Bounds on the magnetization of the Hubbard model with exchange on the Lieb ladder at n = 1

Spin-½ electrons move on an infinite one-dimensional lattice with sites A, B, C, D and E in each cell. Each cell's bonds, with the far end's cell offset in brackets, are of two types:
  α: A–C, B–D, C–A(1), D–B(1)
  β: A–E, B–E
Coordination numbers are 3 for A and B, and 2 for C, D and E.

  H = Σ_bonds [−t T_ij + J S_i·S_j] + Σ_sites (U/2) q_i²,

with T_ij = Σ_σ (c†_iσ c_jσ + h.c.), q_i = n_i − 1 and S_i the spin at i. Here t = 1, J = −0.4 and U = 8. There is n = 1 electron per site. Let m be twice the total Sᶻ per site, and e(m) the lowest energy per site at that m. How large can m be in a ground state, with and without a field term −b m?

Bounds are rounded outwards (lower ones down, upper ones up), and the lines' intercepts down; a tiny safety margin can shift even round values. Percentages come from the printed numbers, and the percentage of saturation is rounded up.

Lower bounds come from Anderson's argument. In a symmetry-averaged state equivalent terms have equal means, so one cell of H − 2bSᶻ has the same mean as any cluster operator h with the same total coefficient for each type of term. That mean is at least the lowest level of h over all particle numbers. The equivalent sites are A ~ B and C ~ D. The coefficients are optimized on the sites C0 A1 C1 E1, and then on A0 B0 C0 D0 E0 A1 B1 E1, in 6 s a point. Sites are named by position, so B1 is site B of cell 1. Upper bounds are from matrix-product states of bond dimension up to 56. The gap between the two is given relative to the energy 0.200 that the lowest trial state gains over uncorrelated sites, filled at random so as to minimize just the on-site terms. These have energy 0.

At m = 1/5, with sites numbered from 1 as listed, the coefficients on four sites, at b = 0, round to
  h = −4(T_12 + T_23)/2 − 2 T_24 − 1.6(S_1·S_2 + S_2·S_3)/2 − 0.8 S_2·S_4 + 8 q_2² + 8(q_1² + q_3²)/2 + 4 q_4².
With 0, 1, 2, … electrons the lowest levels are about 20.00, 10.00, 4.43, 0.96, −1.671, 0.96, 4.43, 10.00, 20.00. The proved minimum gives e ≥ −1.6709/5 ≥ −0.335.

At m = 13/15, the coefficients on four sites, at b = 0.343, round to
  h = −4(T_12 + T_23)/2 − 2 T_24 − 1.6(S_1·S_2 + S_2·S_3)/2 − 0.8 S_2·S_4 + 8 q_2² + 8(q_1² + q_3²)/2 + 4 q_4² − 1.372 Sᶻ_2 − 1.372(Sᶻ_1 + Sᶻ_3)/2 − 0.686 Sᶻ_4.
The levels are about 20.00, 9.40, 4.41, 0.40, −2.315, 0.40, 4.41, 9.40, 20.00. The proved minimum gives e ≥ [−2.3151 + 0.343 × 13/3]/5 ≥ −0.166.

The table's other lower bounds, including all those on 8 sites, come from separate certificates that are not shown. Unless stated otherwise, what follows uses the better lower bound in each row. Full polarization is m = 1. Each certificate holds at every m, as a line of slope b below e(m).
m | lower bound, 4 sites | lower bound, 8 sites | upper bound | gap | the better bound's line
0 | −0.335 | −0.297 | −0.199 | 49% | −0.297
1/5 | −0.335 | −0.291 | −0.200 | 46% | −0.297 + 0.03m
2/5 | −0.325 | −0.274 | −0.187 | 44% | −0.312 + 0.094m
3/5 | −0.258 | −0.228 | −0.168 | 30% | −0.387 + 0.265m
4/5 | −0.189 | −0.175 | −0.145 | 15% | −0.391 + 0.27m
13/15 | −0.166 | −0.157 | −0.137 | 10% | −0.391 + 0.27m
The fully polarized state is a single product state, with e(1) = −0.12 exactly.

Without a field, no line may lie above a trial energy at the ground state's m. Here the state with m = 1/5 reaches −0.200, so m ≤ (−0.200 + 0.387)/0.265 ≤ 0.71. That is 71% of saturation at most. By convexity and spin reversal e(0) is the minimum, so full polarization costs at least −0.120 + 0.200 = 0.08 and at most −0.120 + 0.297 = 0.177 per site. To beat the state with m = 13/15, saturation needs b ≥ (−0.120 + 0.137)/(2/15) ≥ 0.127.

In a field, m minimizes e − bm. A line a + sm and a trial value Φ of e − bm then require a + (s − b)m ≤ Φ.
  At b = 0.06 the state with m = 1/5 reaches −0.212, so m ≤ (−0.212 + 0.391)/(0.27 − 0.06) ≤ 0.86.
  At b = 0.1 the state with m = 3/5 reaches −0.228, so m ≤ (−0.228 + 0.391)/(0.27 − 0.1) ≤ 0.96.
  At b = 0.22 the state with m = 1 reaches −0.340, so m ≥ (−0.340 + 0.297)/(0.03 − 0.22) ≥ 0.22.
  At b = 0.16 the table's lines give no useful limit on m.

Convexity also brackets the field that holds a given m between chords (lower limits under 0.01 are left out):
  m = 1/5: b ≤ (−0.120 + 0.291)/0.8 ≤ 0.22
  m = 2/5: b ≤ (−0.120 + 0.274)/0.6 ≤ 0.26
  m = 3/5: b ≤ (−0.120 + 0.228)/0.4 ≤ 0.27
  m = 4/5: b ≥ (−0.175 + 0.200)/0.6 ≥ 0.04 and b ≤ (−0.120 + 0.175)/0.2 ≤ 0.28
  m = 13/15: b ≥ (−0.157 + 0.200)/(2/3) ≥ 0.06 and b ≤ (−0.120 + 0.157)/(2/15) ≤ 0.28